Raising a lower bound a few operators at a time: three empty orbitals and three lone pairs of thiozone with its S1–S2 and S2–S3 bonds stretched to 3.65 Å

Thiozone (S₃, SMILES S=S=S, with its heavy atoms numbered from the left), with its S1–S2 and S2–S3 bonds stretched from 1.93 to 3.65 Å. It lies in the yz plane. We keep 6 electrons in 6 localized RHF/cc-pVDZ orbitals, and freeze the other 42. Filled in the mean field: 1 = py(S2), 2 = px(S1), 3 = px(S3). Empty: 4 = px(S2), 5 = p(S1), 6 = p(S3).

Let a_p and b_p remove an up and a down electron from orbital p, and E_pq = a_p†a_q + b_p†b_q. Then H = Σ h_pq E_pq + ½ Σ (pq|rs) (E_pq E_rs − δ_qr E_ps) is defined by these rounded integrals, with h_pq = h_qp and (pq|rs) = (qp|rs) = (rs|pq). Any others are set to zero. That can drop small repulsion integrals, apart from their mean field, which we add to h. With that and the rounding, this H is only a model of the active space. Energies are in millihartree.
h11 = −1487, h22 = −1327, h33 = −1327, h44 = −1456, h55 = −1348, h66 = −1348, h15 = 3, h16 = 3, h24 = −6, h34 = −6, h56 = 1
(11|11) = 464, (11|22) = 147, (11|33) = 147, (11|44) = 418, (11|55) = 161, (11|66) = 161, (22|22) = 472, (22|33) = 84, (22|44) = 140, (22|55) = 420, (22|66) = 86, (33|33) = 472, (33|44) = 140, (33|55) = 86, (33|66) = 420, (44|44) = 476, (44|55) = 151, (44|66) = 151, (55|55) = 473, (55|66) = 89, (66|66) = 473
(14|14) = 26, (15|15) = 6, (16|16) = 6, (25|25) = 26, (36|36) = 26
(11|15) = 29, (11|16) = 29, (11|24) = 7, (11|34) = 7, (11|56) = 2, (22|15) = −22, (22|16) = 5, (22|24) = −11, (22|34) = 2, (33|15) = 5, (33|16) = −22, (33|24) = 2, (33|34) = −11, (44|15) = 26, (44|16) = 26, (44|24) = 8, (44|34) = 8, (55|15) = −26, (55|16) = 6, (55|24) = −8, (55|34) = 2, (66|15) = 6, (66|16) = −26, (66|24) = 2, (66|34) = −8
(12|25) = −2, (13|36) = −2, (14|45) = 3, (14|46) = 3, (15|16) = 2

E₀ is the lowest energy of this finite-basis H for 6 electrons with total spin 0. ⟨H⟩ is linear in the moments γ_pq = ⟨E_pq⟩ and Γ(pq|rs) = ⟨E_pq E_rs⟩ − δ_qr γ_ps, the spin-free one- and two-electron reduced density matrices (RDMs). As H is real, we can take the state to be real, with γ_pq = γ_qp and Γ(pq|rs) = Γ(rs|pq) = Γ(qp|sr). Minimizing ⟨H⟩ over all values of the moments that meet a chosen set of necessary conditions is a semidefinite program, and gives a lower bound (the variational 2-RDM method, or bootstrap).

Our operators are the excitations E_pq, the triplet excitations M_pq = √6 b_p†a_q, the singlet pairs S_pq = b_q a_p + b_p a_q, the triplet pairs T_pq = √6 a_q a_p, the hole pairs S† and T†, and c_p = √2 a_p and c†. The square roots only clear fractions. Averaging a state over all directions of its spin leaves γ and Γ unchanged, so we always do so, for trial states too. Then γ and Γ determine the averages of our operators' products. Normal ordering gives
⟨E_pq†E_rs⟩ = δ_pr γ_qs + Γ(qp|rs)
⟨M_pq†M_rs⟩ = 3δ_pr γ_qs − Γ(qp|rs) − 2Γ(qs|rp)
⟨S_pq†S_rs⟩ = Γ(pr|qs) + Γ(ps|qr)

The N-representability conditions that we impose are:
- Sum rules, two for the number of electrons and one for the total spin: Σ γ_pp = 6, Σ_r Γ(pq|rr) = 5γ_pq and Σ_r Γ(pr|rq) = −γ_pq.
- Box bounds: 0 ≤ γ_pp ≤ 2, 0 ≤ Γ(pp|qq) ≤ 4, and any other γ is within ±1 and Γ within ±2.
- ⟨A†A⟩ ≥ 0 for each single operator A above.
- The square O†O has ⟨O†O⟩ ≥ 0 for every real combination O of the operators in a chosen basis, so that their moment matrix ⟨A†B⟩ is positive semidefinite. It has a block for each type of operator, and the constant 1 counts as type E. Complete blocks give the P (S, T), Q (S†, T†) and G (E, M) conditions.

This H is small enough to diagonalize, so we do that first. To make a trial state, we take the main kets of the exact lowest state, and optimize and round their amplitudes. This trial state, which we don't normalize, gives an upper bound. In its kets, pq creates the singlet pair a_p†b_q† + a_q†b_p†, and pp creates a_p†b_p†.
ψ = 20|13 24 56⟩ − 20|15 23 46⟩ − 6|11 23 45⟩ + 6|11 23 46⟩ + 3|11 24 36⟩ − 3|11 25 34⟩ + |15 26 33⟩ − |16 22 35⟩ + |23 45 66⟩ − |23 46 55⟩
Its energy is U ≈ −5586.076. The orbitals hold 1.04, 1.00, 1.00, 1.00, 0.98 and 0.98 electrons. By the gap we mean U minus the lower bound, and by a gain or loss a rise or fall of the lower bound. We also solve with complete blocks beforehand, and use that bound and E₀ to judge our progress and decide when to stop.

We start from 15 operators, and add 32 by a quick search that, after each solve, takes the candidate with the highest estimated gain per operator. That gives this basis:
Complete blocks: T†
Block E: E11, E14, E15, E16, E22, E24, E33, E34, E41, E44, E46, E54, E55, E66
Block M: M22, M42
Block S: S11, S12, S14, S16, S22, S24, S25, S33, S45, S55, S66
Block S†: S11†, S15†, S22†, S55†, S56†
The bound is then −5640.8.

At each step we look for single operators or small groups that would rule out the current minimizer, and shortlist them, mainly by cheap estimates that use ψ. We try each candidate by solving again, and keep the one that raises the bound most per operator. Those that we show or work through are picked afterwards: the winner, and a sample that favours large gains and violations. Choices are made before rounding, and ties or very near ties are broken arbitrarily. Gains, losses and computed bounds follow from the rounded gaps, so a very small gain or loss shows as zero. Moments, matrix entries, weights and other diagnostics are each rounded from unrounded values, so they can disagree in the last digits, or show as zero when small. Numbers are computed in floating point unless they are called proved. Proved bounds are rounded outwards, and the windows between them come from the printed numbers. By the minimizer we mean the optimal moments, taken near their analytic centre if they aren't unique.

In tables, O combines the new operators, and perhaps some already in the basis, so that its square has a negative average at the minimizer.

Steps 1 to 5, showing only what we keep:
step | gap | add | O | ⟨O†O⟩ | in ψ | gain
1 | 54.7 | S36 | S14 − S36 | −6.8 | 0.05 | 6.0
2 | 48.7 | S13 | S13 − S36 | −3.9 | 1.0 | 5.7
3 | 43.0 | E51 | E55 − 0.9 E66 − 0.3 E15 − 0.3 E51 | −0.14 | 0.14 | 4.3
4 | 38.7 | E43 | E44 − 0.7 E33 + 0.7 E43 | −1.0 | 0.59 | 4.0
5 | 34.7 | S44 | S33 − S44 | −6.1 | <0.01 | 4.8

The dual solution is a certificate: it writes ⟨H⟩ as the bound plus nonnegative terms, such as weighted squares. A term's slack is its value in ψ, so the slacks add up to the gap and show where the bound, or ψ, falls short. In a tight certificate, an operator's square can therefore have a large weight only if the operator nearly annihilates ψ. A certificate's split into squares isn't unique, so squares that we quote in different places can come from different splits. If a square averages to −v at the minimizer, forcing it up to zero should raise the bound by about kv²/2, where k is its stiffness. A new operator often gains more than that, since it allows other squares too. One extra solve gives the stiffness of every square: 1/k = gᵀ(∇²Φ)⁻¹g, where g is the gradient of that average with respect to the independent moments, and Φ = −μ Σ log det is the interior-point solver's barrier, summed over the blocks and scalar inequalities, at the central path's point with μ = gap/200.

Step 6. The gap is 29.86. We try 29 candidates, and show 10.
Terms with most slack, taking at most one from each block: the square of T14† + 0.5 T36† + 0.49 T25† + 0.27 T45† + … with weight 1.8 has 5; the square of E16 − 0.81 E66 + 0.71 E22 − 0.59 E24 + … with weight 1.8 has 2.5.
(a) The minimizer has Γ(16|34) = 1.25 (0.00 in ψ; coefficient 0 in ⟨H⟩) and Γ(16|43) = 0.90 (0.00 in ψ; coefficient 0 in ⟨H⟩). For A = E16, B = E34, C = E43 and D = E61,
⟨A†A⟩ = γ66 + Γ(16|61) = 1.92
⟨A†B⟩ = Γ(16|43) = 0.90, ⟨B†B⟩ = γ44 + Γ(34|43) = 1.76
⟨A†C⟩ = Γ(16|34) = 1.25, ⟨B†C⟩ = Γ(34|34) = 0.00, ⟨C†C⟩ = γ33 + Γ(34|43) = 1.73
⟨A†D⟩ = Γ(16|16) = −0.09, ⟨B†D⟩ = Γ(16|34) = 1.25, ⟨C†D⟩ = Γ(16|43) = 0.90, ⟨D†D⟩ = γ11 + Γ(16|61) = 1.88
So O = A − B − C + D has ⟨O†O⟩ = −1.5, against 3.9 in ψ.
Adding E61 would give the enlarged matrix the lowest eigenvalue −0.62, whose eigenvector's square has stiffness 3.9, which suggests a gain of 0.75. It gains 5.49.
(b) The minimizer has Γ(12|45) = −0.86 (0.00 in ψ; coefficient 0 in ⟨H⟩), Γ(12|21) = −0.96 (−0.04 in ψ; coefficient 0 in ⟨H⟩), Γ(45|54) = −0.80 (0.01 in ψ; coefficient 0 in ⟨H⟩), γ22 = 1.00 and γ44 = 1.01. For O = E12 + 0.9 E54,
⟨O†O⟩ = [γ22 + Γ(12|21)] + 0.81[γ44 + Γ(45|54)] + 1.8Γ(12|45) = 0.04 + 0.17 − 1.55 = −1.34, against 1.8 in ψ.
Adding E12 would give eigenvalue −0.90 and stiffness 8.5, so we expect 3.4. It gains 2.42.
Gains from other candidates: E21 → 1.51; E42 → 3.19; M34 → 1.15; M43 → 0.03; S56 → 4.34; S13† and S46† → 0.54; S44† → 0.63; T15 and T16 → 4.60.
We keep E61, which moves an electron from py(S2) to p(S3). The new certificate has E61 in the square of E11 − 0.91 E66 + 0.86 E44 + 0.16 E61 + …, with weight 33, and its cross terms with E61 supply 9.0 of the coefficient 52 of Γ(16|44) in ⟨H⟩.

Step 7. The gap is 24.37. We try 29 candidates, and show 11.
Slack in each block or other part of the certificate, leaving out any that rounds to zero: box bounds 1.5, single operators 0.7, E 7.1, S 3.4, T† 11.7.
(a) The minimizer has Γ(23|44) = 0.63 (0.00 in ψ; coefficient 0 in ⟨H⟩), Γ(24|43) = 1.01 (0.00 in ψ; coefficient 0 in ⟨H⟩), γ23 = −0.15 (0.00 in ψ; coefficient 0 in ⟨H⟩), γ22 = 1.00, γ33 = 1.00, Γ(22|44) = 1.02, Γ(24|42) = 0.88, Γ(33|44) = 1.02 and Γ(34|43) = 0.86. For O = M42 + M43,
⟨O†O⟩ = [3γ22 − 2Γ(22|44) − Γ(24|42)] + [3γ33 − 2Γ(33|44) − Γ(34|43)] + 2[3γ23 − 2Γ(23|44) − Γ(24|43)] = 0.08 + 0.10 − 5.44 = −5.26, against 2.0 in ψ.
Adding M43 would give eigenvalue −2.6 and stiffness 0.12, so we expect 0.41. It gains 0.03. The new minimizer satisfies this square mainly by moving Γ(23|44) from 0.63 to −1.68.
(b) The minimizer has Γ(11|56) = −2 (−0.02 in ψ; coefficient 4 in ⟨H⟩, counting every term with this moment) and γ56 = −0.94 (−0.01 in ψ; coefficient 2 in ⟨H⟩). For A = E56, B = E11 and C = E55,
⟨A†A⟩ = γ66 + Γ(56|65) = 1.91
⟨A†B⟩ = Γ(11|56) = −2, ⟨B†B⟩ = γ11 + Γ(11|11) = 1.22
⟨A†C⟩ = γ56 + Γ(55|56) = −1.82, ⟨B†C⟩ = Γ(11|55) = 0.93, ⟨C†C⟩ = γ55 + Γ(55|55) = 0.97
So O = A + 0.7B + 0.7C has ⟨O†O⟩ = −1.5, against 2.9 in ψ.
Adding E56 would give eigenvalue −1.2 and stiffness 1.7, so we expect 1.2. It gains 4.24.
Gains from other candidates: E12 → 2.13; E31 → 1.31; E32 → 0.01; E36 → 0.03; E42 → 2.99; M34 → 0.66; S15 → 3.61; S23† and S44† → 1.48; T15 and T16 → 5.82.
We keep E56, which moves an electron from p(S3) to p(S1).

Step 8. The gap is 20.13. We try 29 candidates.
The off-diagonal moments that lower the minimizer's energy most, relative to ψ, are Γ(11|16) = −0.38 (−0.14 in ψ; coefficient 58 in ⟨H⟩), Γ(11|24) = −0.86 (0.02 in ψ; coefficient 14 in ⟨H⟩) and Γ(11|15) = −0.35 (−0.14 in ψ; coefficient 58 in ⟨H⟩).
As a check, we then solve for each operator not yet in block E, with these gains: the constant → 0.00; E12 → 2.08; E13 → 0.01; E21 → 1.17; E23 → 0.09; E25 → 0.28; E26 → 0.44; E31 → 1.08; E32 → 0.06; E35 → 0.11; E36 → 0.07; E42 → 3.16; E45 → 1.11; E52 → 0.19; E53 → 0.03; E62 → 0.02; E63 → 0.00; E64 → 0.45; E65 → 0.91.
The best of these is also the best of our candidates. We keep E42, which moves an electron from px(S1) to px(S2).

Step 9. The gap is 16.97. We try 30 candidates, and show 7.
Terms with most slack: the square of E33 − 0.97 E44 + 0.7 E22 − 0.6 E11 + … with weight 1.7 has 2.8; the square of T16† + 0.89 T15† + … with weight 1.6 has 2.7.
The minimizer has Γ(16|34) = 0.64 (0.00 in ψ; coefficient 0 in ⟨H⟩), Γ(46|64) = −0.91 (0.01 in ψ; coefficient 0 in ⟨H⟩), Γ(14|36) = 0.49 (0.00 in ψ; coefficient 0 in ⟨H⟩), Γ(11|33) = 1.04, Γ(13|31) = −0.79 and Γ(44|66) = 0.98. For O = S46 − 0.9 S13,
⟨O†O⟩ = [Γ(44|66) + Γ(46|64)] + 0.81[Γ(11|33) + Γ(13|31)] − 1.8[Γ(14|36) + Γ(16|34)] = 0.07 + 0.20 − 2.03 = −1.76, against 1.8 in ψ.
Adding S46 would give eigenvalue −1.6 and stiffness 0.23, so we expect 0.29. It gains 0.24.
Other candidates:
add | lowest eigenvector of the enlarged matrix | eigenvalue −v | eigenvector's square in ψ | k | kv²/2 | gain
E12 | 0.7 E12 + 0.6 E54 − 0.2 E46 − 0.2 E14 + … | −0.69 | 0.94 | 2.8 | 0.67 | 1.01
E36 | 0.7 E36 − 0.6 E41 + 0.3 E46 − 0.2 E54 + … | −0.55 | 0.21 | 0.30 | 0.05 | 0.04
M24, M43, M56 | 0.7 M43 + 0.5 M42 + 0.5 M56 + 0.3 M24 + … | −4.7 | 1.0 | 0.043 | 0.47 | 0.94
M43 | 0.7 M43 + 0.7 M42 + 0.05 M22 | −3.0 | 1.0 | 0.081 | 0.36 | 0.11
M51 | 0.7 M42 − 0.7 M51 + … | −0.41 | 1.1 | 6.3 | 0.53 | 0.51
S15 | 0.8 S66 − 0.5 S15 − 0.3 S11 − 0.3 S44 + … | −0.77 | 0.18 | 0.23 | 0.07 | 2.07
We keep S15, which takes a singlet pair from py(S2) and p(S1). To see why S11 and S15 go together, note that S11|11 23 46⟩ = S15|15 23 46⟩. These kets have amplitudes 6 and −20 in ψ, so they cancel in S11 + 0.3 S15. Its square averages to 0.088 in ψ, against 0.17 for S11 alone. The new certificate has S15 in the square of S11 + 0.42 S44 + 0.31 S15 + 0.26 S16 + …, with weight 12, and its cross terms with S15 supply 15 of the coefficient 58 of Γ(11|15) in ⟨H⟩.

Step 10. The gap is 14.90. We try 30 candidates, and show 10.
Slack by part: single operators 0.4, E 7.2, S 2.1, S† 0.3, T† 4.9.
Off the diagonal, the energy is lowered most by Γ(16|44) = −0.30 (−0.12 in ψ; coefficient 52 in ⟨H⟩), Γ(11|15) = −0.29 (−0.14 in ψ; coefficient 58 in ⟨H⟩), Γ(11|16) = −0.29 (−0.14 in ψ; coefficient 58 in ⟨H⟩) and Γ(15|44) = −0.23 (−0.12 in ψ; coefficient 52 in ⟨H⟩).
The minimizer has Γ(12|45) = −0.89 (0.00 in ψ; coefficient 0 in ⟨H⟩), γ11 = 1.07, γ22 = 1.00, Γ(11|55) = 0.98, Γ(15|42) = 0.88, Γ(15|51) = 0.67, Γ(22|44) = 0.99 and Γ(24|42) = 0.63. For O = M42 − 0.9 M51,
⟨O†O⟩ = [3γ22 − 2Γ(22|44) − Γ(24|42)] + 0.81[3γ11 − 2Γ(11|55) − Γ(15|51)] + 1.8[2Γ(12|45) + Γ(15|42)] = 0.39 + 0.47 − 1.62 = −0.76, against 1.9 in ψ.
Adding M51 would give eigenvalue −0.41 and stiffness 6.5, so we expect 0.55. It gains 0.40.
Other candidates:
add | eigenvector | −v | in ψ | k | kv²/2 | gain
E12 | 0.8 E12 + 0.6 E54 + 0.2 E46 − 0.1 E14 | −0.66 | 1.0 | 3.8 | 0.83 | 0.76
E31 | 0.7 E46 + 0.7 E31 + 0.1 E41 + … | −0.74 | 1.0 | 6.9 | 1.9 | 0.89
E32 | 0.7 E44 − 0.4 E32 − 0.3 E33 − 0.3 E22 + … | −0.53 | 0.31 | 0.35 | 0.05 | 0.01
E65 | 0.8 E66 − 0.4 E22 − 0.4 E55 + 0.2 E65 + … | −0.081 | 0.080 | 49 | 0.16 | 0.90
M43 | 0.7 M43 + 0.7 M42 + … | −2.5 | 1.0 | 0.069 | 0.22 | 0.05
S23 | 0.6 S44 − 0.5 S23 − 0.4 S22 − 0.4 S33 + … | −0.85 | 0.24 | 0.076 | 0.03 | 0.08
S26 | 0.7 S26 − 0.4 S14 − 0.4 S45 + 0.4 S12 + … | −1.3 | 0.67 | 0.13 | 0.11 | 0.21
S56 | 0.8 S66 + 0.4 S55 + 0.3 S56 − 0.2 S15 + … | −0.25 | 0.16 | 8.3 | 0.26 | 0.61
T15, T16 | 0.7 T16 + 0.7 T15 | −0.93 | 1.0 | 3.2 | 1.4 | 1.18
We keep E65, which moves an electron from p(S1) to p(S3).

Step 11. The gap is 14.00. We try 31 candidates, and show 9.
The minimizer has Γ(15|43) = 0.46 (−0.01 in ψ; coefficient 0 in ⟨H⟩), Γ(13|45) = 0.33 (0.00 in ψ; coefficient 0 in ⟨H⟩), Γ(35|53) = −0.52 (0.01 in ψ; coefficient 0 in ⟨H⟩), Γ(11|44) = 1.08, Γ(14|41) = −0.99 and Γ(33|55) = 0.97. For O = S14 − 0.8 S35,
⟨O†O⟩ = [Γ(11|44) + Γ(14|41)] + 0.64[Γ(33|55) + Γ(35|53)] − 1.6[Γ(13|45) + Γ(15|43)] = 0.09 + 0.29 − 1.26 = −0.88, against 0.68 in ψ.
Adding S35 would give eigenvalue −1.0 and stiffness 0.14, so we expect 0.07. It gains 0.17.
Other candidates:
add | eigenvector | −v | in ψ | k | kv²/2 | gain
E21, E31, E35 | 0.6 E46 + 0.6 E31 + 0.4 E35 − 0.3 E21 + … | −1.2 | 0.93 | 1.1 | 0.79 | 1.26
E31, E35 | 0.6 E31 + 0.6 E46 + 0.5 E35 + 0.09 E41 + … | −1.1 | 0.92 | 2.4 | 1.5 | 1.19
E62 | 0.8 E14 − 0.5 E62 + 0.3 E54 + 0.2 E41 + … | −0.27 | 0.39 | 0.17 | 0.01 | 0.00
M16, M43 | 0.6 M43 + 0.6 M42 + 0.5 M16 − 0.1 M22 | −3.3 | 1.0 | 0.033 | 0.18 | 0.17
M43 | 0.7 M42 + 0.7 M43 + 0.05 M22 | −2.1 | 1.0 | 0.072 | 0.16 | 0.05
M51 | 0.8 M42 − 0.7 M51 + … | −0.45 | 1.1 | 5.5 | 0.56 | 0.29
S46 | 0.7 S46 − 0.5 S25 − 0.4 S13 − 0.3 S12 + … | −1.6 | 0.72 | 0.14 | 0.18 | 0.44
T15, T16 | 0.7 T16 + 0.7 T15 | −0.28 | 1.0 | 8.1 | 0.32 | 0.31
We keep E31 and E35. The new certificate has E31 in the square of E41 + 0.98 E46 + 0.59 E31 + 0.2 E35, with weight 1.5.

Step 12. The gap is 12.81. We try 31 candidates, and show 10.
(a) The minimizer has Γ(23|44) = 0.58 (0.00 in ψ; coefficient 0 in ⟨H⟩), γ22 = 1.00, γ44 = 0.99, Γ(22|22) = 0.01, Γ(22|23) = −0.13, Γ(22|44) = 0.99, Γ(23|32) = 0.72 and Γ(44|44) = 0.00. For O = E44 − 0.9 E22 − 0.4 E32,
⟨O†O⟩ = [γ44 + Γ(44|44)] + 0.81[γ22 + Γ(22|22)] + 0.16[γ22 + Γ(23|32)] − 1.8Γ(22|44) − 0.8Γ(23|44) + 0.72Γ(22|23) = 0.99 + 0.82 + 0.28 − 1.78 − 0.46 − 0.09 = −0.24, against 0.18 in ψ.
Adding E32 would give eigenvalue −0.31 and stiffness 0.42, so we expect 0.02. It gains 0.01.
(b) The minimizer has Γ(12|46) = 0.66 (0.00 in ψ; coefficient 0 in ⟨H⟩), Γ(12|21) = −0.99 (−0.04 in ψ; coefficient 0 in ⟨H⟩), Γ(46|64) = −0.53 (0.01 in ψ; coefficient 0 in ⟨H⟩), γ11 = 1.07 and γ66 = 0.97. For O = E21 − 0.8 E46,
⟨O†O⟩ = [γ11 + Γ(12|21)] + 0.64[γ66 + Γ(46|64)] − 1.6Γ(12|46) = 0.08 + 0.28 − 1.06 = −0.70, against 1.6 in ψ.
Adding E21 would give eigenvalue −0.50 and stiffness 0.24, so we expect 0.03. It gains 0.07. The new minimizer satisfies this square mainly by moving Γ(12|46) from 0.66 to −0.05.
(c) The minimizer has Γ(12|45) = −0.88 (0.00 in ψ; coefficient 0 in ⟨H⟩) and Γ(45|54) = −0.57. For O = E12 + 0.8 E54,
⟨O†O⟩ = [γ22 + Γ(12|21)] + 0.64[γ44 + Γ(45|54)] + 1.6Γ(12|45) = 0.01 + 0.27 − 1.41 = −1.13, against 1.6 in ψ.
Adding E12 would give eigenvalue −0.72 and stiffness 6.1, so we expect 1.6. It gains 0.87.
Gains from other candidates: E26 → 0.01; M34 → 0.11; M34 and M61 → 0.11; M43 → 0.01; M51 → 0.50; M61 → 0.00; S26 → 0.23.
We keep E12, which moves an electron from px(S1) to py(S2). The new certificate has E12 in the square of E12 + 0.81 E54 − 0.07 E14 − 0.04 E41, with weight 1.1.

Step 13. The gap is 11.94. We try 29 candidates, and show 10.
add | eigenvector | −v | in ψ | k | kv²/2 | gain
E13 | 0.7 E14 − 0.5 E13 + 0.4 E54 + 0.2 E12 + … | −0.12 | 0.44 | 0.76 | 0.01 | 0.29
E23 | 0.5 E44 − 0.5 E66 + 0.4 E11 − 0.3 E23 + … | −0.13 | 0.37 | 0.65 | 0.01 | 0.00
E25 | 0.7 E25 + 0.5 E41 − 0.4 E14 + 0.1 E35 + … | −0.29 | 0.024 | 0.62 | 0.03 | 0.03
E52 | 0.7 E52 + 0.5 E14 − 0.4 E41 − 0.2 E12 + … | −0.30 | 0.028 | 0.87 | 0.04 | 0.16
M34 | 0.7 M42 + 0.7 M34 + 0.03 M22 | −2.6 | 1.0 | 0.074 | 0.25 | 0.09
M34, M61, M65 | 0.6 M34 + 0.6 M42 + 0.4 M61 + 0.3 M65 + … | −4.3 | 1.0 | 0.023 | 0.21 | 0.10
S23 | 0.8 S44 − 0.6 S23 − 0.06 S33 − 0.06 S22 + … | −1.4 | 0.32 | 0.20 | 0.20 | 0.14
S26, S35, S46 | 0.5 S46 − 0.5 S35 + 0.4 S14 − 0.3 S13 + … | −2.1 | 0.69 | 0.046 | 0.10 | 1.59
S35, S46 | 0.6 S46 − 0.5 S35 − 0.4 S13 + 0.3 S14 + … | −1.9 | 0.78 | 0.070 | 0.13 | 0.34
S46 | 0.7 S46 − 0.5 S13 − 0.4 S12 + 0.3 S45 + … | −1.1 | 0.93 | 0.14 | 0.08 | 0.33
We keep S26, S35 and S46.

Step 14. The gap is 10.35. We try 29 candidates, and show 7.
Slack by part: E 8.4, S 1.8, T† 0.2.
Terms with most slack: the square of E31 + 0.86 E46 − 0.19 E14 − 0.12 E41 + … with weight 1.4 has 2.4; the square of S25 − 0.41 S12 + 0.38 S36 + 0.34 S45 + … with weight 2.8 has 0.9.
Off the diagonal, the energy is lowered most by Γ(11|16) = −0.27 (−0.14 in ψ; coefficient 58 in ⟨H⟩), Γ(16|44) = −0.24 (−0.12 in ψ; coefficient 52 in ⟨H⟩) and Γ(11|15) = −0.24 (−0.14 in ψ; coefficient 58 in ⟨H⟩).
add | eigenvector | −v | in ψ | k | kv²/2 | gain
E21 | 0.6 E21 + 0.6 E46 − 0.4 E54 − 0.3 E35 + … | −0.48 | 1.0 | 0.74 | 0.09 | 0.04
E36, E45 | 0.6 E36 + 0.5 E45 + 0.4 E41 + 0.3 E31 + … | −0.85 | 0.32 | 0.36 | 0.13 | 0.76
E45 | 0.6 E31 + 0.6 E45 − 0.5 E12 + 0.2 E46 + … | −0.45 | 0.92 | 1.1 | 0.11 | 0.31
M34 | 0.7 M34 + 0.7 M42 + 0.04 M22 | −2.6 | 1.0 | 0.072 | 0.24 | 0.07
S23 | 0.8 S44 − 0.5 S23 + 0.2 S11 − 0.1 S22 + … | −1.5 | 0.31 | 0.25 | 0.28 | 0.38
S23† | 0.8 S11† − 0.5 S22† − 0.2 S23† + 0.09 S15† + … | −0.13 | 0.065 | 0.24 | <0.01 | 0.00
S23†, S44† | 0.8 S44† − 0.5 S23† − 0.2 S56† + 0.2 S11† + … | −1.5 | 0.32 | 0.12 | 0.14 | 0.09
We keep E36 and E45. The new certificate has E45 in the square of E41 + 0.4 E46 + 0.39 E31 + 0.34 E45 + …, with weight 3.3, and its cross terms with E45 supply 2.2 of the coefficient 6 of γ15 in ⟨H⟩.

Step 15. The gap is 9.59. We try 32 candidates, and show 10.
add | eigenvector | −v | in ψ | k | kv²/2 | gain
E21 | 0.6 E21 + 0.5 E36 + 0.4 E46 + 0.3 E45 + … | −0.50 | 0.75 | 0.61 | 0.08 | 0.32
E26 | 0.6 E46 + 0.6 E26 + 0.4 E41 + 0.3 E36 + … | −0.30 | 0.68 | 0.56 | 0.03 | 0.02
E53 | 0.5 E12 + 0.5 E46 + 0.5 E31 − 0.3 E53 + … | −0.081 | 0.84 | 1.3 | <0.01 | 0.03
E64 | 0.7 E12 + 0.5 E64 + 0.3 E54 − 0.3 E14 + … | −0.29 | 0.89 | 1.6 | 0.07 | 0.30
M24, M33, M43 | 0.6 M24 + 0.5 M43 + 0.5 M42 + 0.4 M33 + … | −2.3 | 1.2 | 0.10 | 0.26 | 0.07
M33 | 0.8 M42 + 0.5 M33 + 0.2 M22 | −0.64 | 1.3 | 0.21 | 0.04 | 0.01
M34 | 0.8 M42 + 0.6 M34 + 0.1 M22 | −1.0 | 1.0 | 0.075 | 0.04 | 0.02
M43 | 0.8 M42 + 0.6 M43 + 0.1 M22 | −0.56 | 1.0 | 0.042 | 0.01 | 0.01
S23 | 0.7 S44 − 0.6 S23 − 0.4 S22 − 0.3 S33 + … | −0.89 | 0.32 | 0.32 | 0.13 | 0.18
S23†, S33†, S44† | 0.7 S44† − 0.5 S23† − 0.3 S33† − 0.3 S22† + … | −0.79 | 0.30 | 0.46 | 0.14 | 0.22
We keep E21, which moves an electron from py(S2) to px(S1).

Step 16. The gap is 9.27. We try 29 candidates, and show 7.
(a) The minimizer has Γ(25|63) = 0.53 (0.00 in ψ; coefficient 0 in ⟨H⟩), γ55 = 0.97, γ66 = 0.97, Γ(25|52) = −0.97 and Γ(36|63) = −0.96. For O = E25 − E36,
⟨O†O⟩ = [γ55 + Γ(25|52)] + [γ66 + Γ(36|63)] − 2Γ(25|63) = 0.00 + 0.01 − 1.06 = −1.05, against less than 0.01 in ψ.
Adding E25 would give eigenvalue −0.84 and stiffness 0.50, so we expect 0.18. It gains 0.18.
(b) The minimizer has Γ(24|34) = 0.57 (0.00 in ψ; coefficient 0 in ⟨H⟩), Γ(22|33) = 1.00, Γ(23|32) = −0.07 and Γ(44|44) = 0.01. For O = S44 − 0.7 S23,
⟨O†O⟩ = 2Γ(44|44) + 0.49[Γ(22|33) + Γ(23|32)] − 2.8Γ(24|34) = 0.02 + 0.46 − 1.60 = −1.12, against 0.50 in ψ.
Adding S23 would give eigenvalue −1.2 and stiffness 0.34, so we expect 0.24. It gains 0.28.
Gains from other candidates: E52 → 0.21; E62 → 0.01; E64 → 0.24; M24 and M43 → 0.03; M34 → 0.02.
We keep S23, which takes a singlet pair from px(S1) and px(S3).

Step 17. The gap is 8.99. We try 32 candidates, and show 10.
add | eigenvector | −v | in ψ | k | kv²/2 | gain
E52 | 0.7 E52 + 0.4 E14 − 0.3 E31 − 0.3 E36 + … | −0.47 | 0.13 | 0.13 | 0.01 | 0.21
E23 | 0.5 E44 + 0.4 E23 + 0.3 E15 − 0.3 E43 + … | −0.30 | 0.62 | 0.65 | 0.03 | 0.21
E25 | 0.7 E25 − 0.5 E36 + 0.3 E41 + 0.3 E46 + … | −0.70 | 0.093 | 0.46 | 0.11 | 0.14
E32 | 0.5 E44 + 0.4 E32 + 0.3 E51 − 0.3 E34 + … | −0.28 | 0.63 | 0.58 | 0.02 | 0.19
E53 | 0.8 E12 − 0.5 E14 − 0.3 E53 + 0.3 E54 + … | −0.077 | 0.76 | 2.8 | 0.01 | 0.03
M11, M33, M44 | 0.6 M22 + 0.5 M33 + 0.5 M44 + 0.4 M42 + … | −0.35 | 1.4 | 0.58 | 0.04 | 0.01
M24, M33, M44 | 0.6 M33 + 0.5 M22 + 0.4 M44 + 0.4 M24 + … | −0.35 | 1.1 | 0.26 | 0.02 | 0.00
M25, M36, M41 | 0.6 M25 + 0.6 M36 + 0.6 M41 | −0.66 | 2.0 | 0.14 | 0.03 | 0.01
S56 | 0.8 S44 + 0.5 S56 + 0.2 S11 + 0.09 S16 + … | −0.30 | 0.24 | 0.24 | 0.01 | 0.03
S44† | 0.9 S44† + 0.5 S56† + 0.1 S11† + 0.06 S55† + … | −0.27 | 0.23 | 0.26 | 0.01 | 0.01
We keep E52, which moves an electron from px(S1) to p(S1).

Steps 18 to 20, showing only what we keep:
step | gap | add | O | ⟨O†O⟩ | in ψ | gain
18 | 8.78 | E25 | E25 − E36 | −1.0 | <0.01 | 0.32
19 | 8.46 | E26 | E36 + 0.6 E26 | −0.51 | 0.36 | 0.40
20 | 8.06 | S13†, S36† | S36† − 0.5 S13† | −0.10 | 0.12 | 0.48

With 25 operators added, the bound is −5593.66 and the gap is 7.58. We stop here to keep the program small.

To judge what completing one block would gain, we can add up kv²/2 over the negative eigenvectors that it would have at the last minimizer:
block | lowest eigenvalue | Σ kv²/2 | gain
E | −0.69 | 0.10 | 0.63
M | −1.2 | 0.17 | 0.95
S | −0.16 | <0.01 | 0.09
S† | −0.19 | 0.10 | 0.53
T | −0.27 | 0.01 | 0.02
Completing every block, which gives all of P, Q and G, would leave a gap of 6.04. Adding the T1 and T2 conditions as well, ⟨O†O + OO†⟩ ≥ 0 for every cubic O, would leave 0.762.

To see which of the first 18 choices still matter, we take each out of the final basis in turn:
operators | gain when added | loss if removed now
S36 | 6.0 | 1.58
S13 | 5.7 | 0.39
E51 | 4.3 | 2.89
E43 | 4.0 | 4.31
S44 | 4.8 | 3.20
E61 | 5.49 | 4.37
E56 | 4.24 | 0.06
E42 | 3.16 | 2.71
S15 | 2.07 | 0.46
E65 | 0.90 | 0.06
E31, E35 | 1.19 | 1.03
E12 | 0.87 | 0.57
S26, S35, S46 | 1.59 | 1.50
E36, E45 | 0.76 | 1.53
E21 | 0.32 | 0.52
S23 | 0.28 | 0.80
E52 | 0.21 | 0.39
E25 | 0.32 | 0.65

The sum-of-squares certificate for the conditions that we chose, rounded to rational numbers and verified in exact arithmetic, proves E₀ ≥ −5593.66. These are some of its main squares:
weight | operator | slack
111 | E22 + 0.92 E55 − 0.56 E66 − 0.54 E33 + … | 0.4
81 | E44 − 0.86 E33 − 0.85 E66 + 0.71 E11 + … | 0.4
30 | E11 − 0.57 E33 − 0.5 E66 + 0.2 E16 + … | 0.2
10 | E52 − 0.29 E12 − 0.12 E54 + 0.08 E41 + … | 0.3
7.9 | S14 + 0.25 S45 + 0.23 S46 − 0.09 S13 + … | 0.3
7.7 | S11 + 0.61 S44 + 0.28 S15 + 0.27 S16 + … | 0.03
Note that E66|13 24 56⟩ = E22|13 24 56⟩. So this ket of ψ is annihilated by E66 − E22. Its square averages to 0.023 in ψ, against 1.0 for E66 alone.
Note that E44|13 24 56⟩ = E33|13 24 56⟩. So this ket of ψ is annihilated by E44 − E33. Its square averages to 0.004 in ψ, against 1.0 for E44 alone.
Note that E33|13 24 56⟩ = E11|13 24 56⟩. So this ket of ψ is annihilated by E33 − E11. Its square averages to 0.045 in ψ, against 1.0 for E33 alone.

With the trial state, we have proved −5593.66 ≤ E₀ ≤ −5586.07, a window of 7.59. Our earlier diagonalization gave E₀ ≈ −5586.77, so the lower bound is off by 6.89 and the upper by 0.70.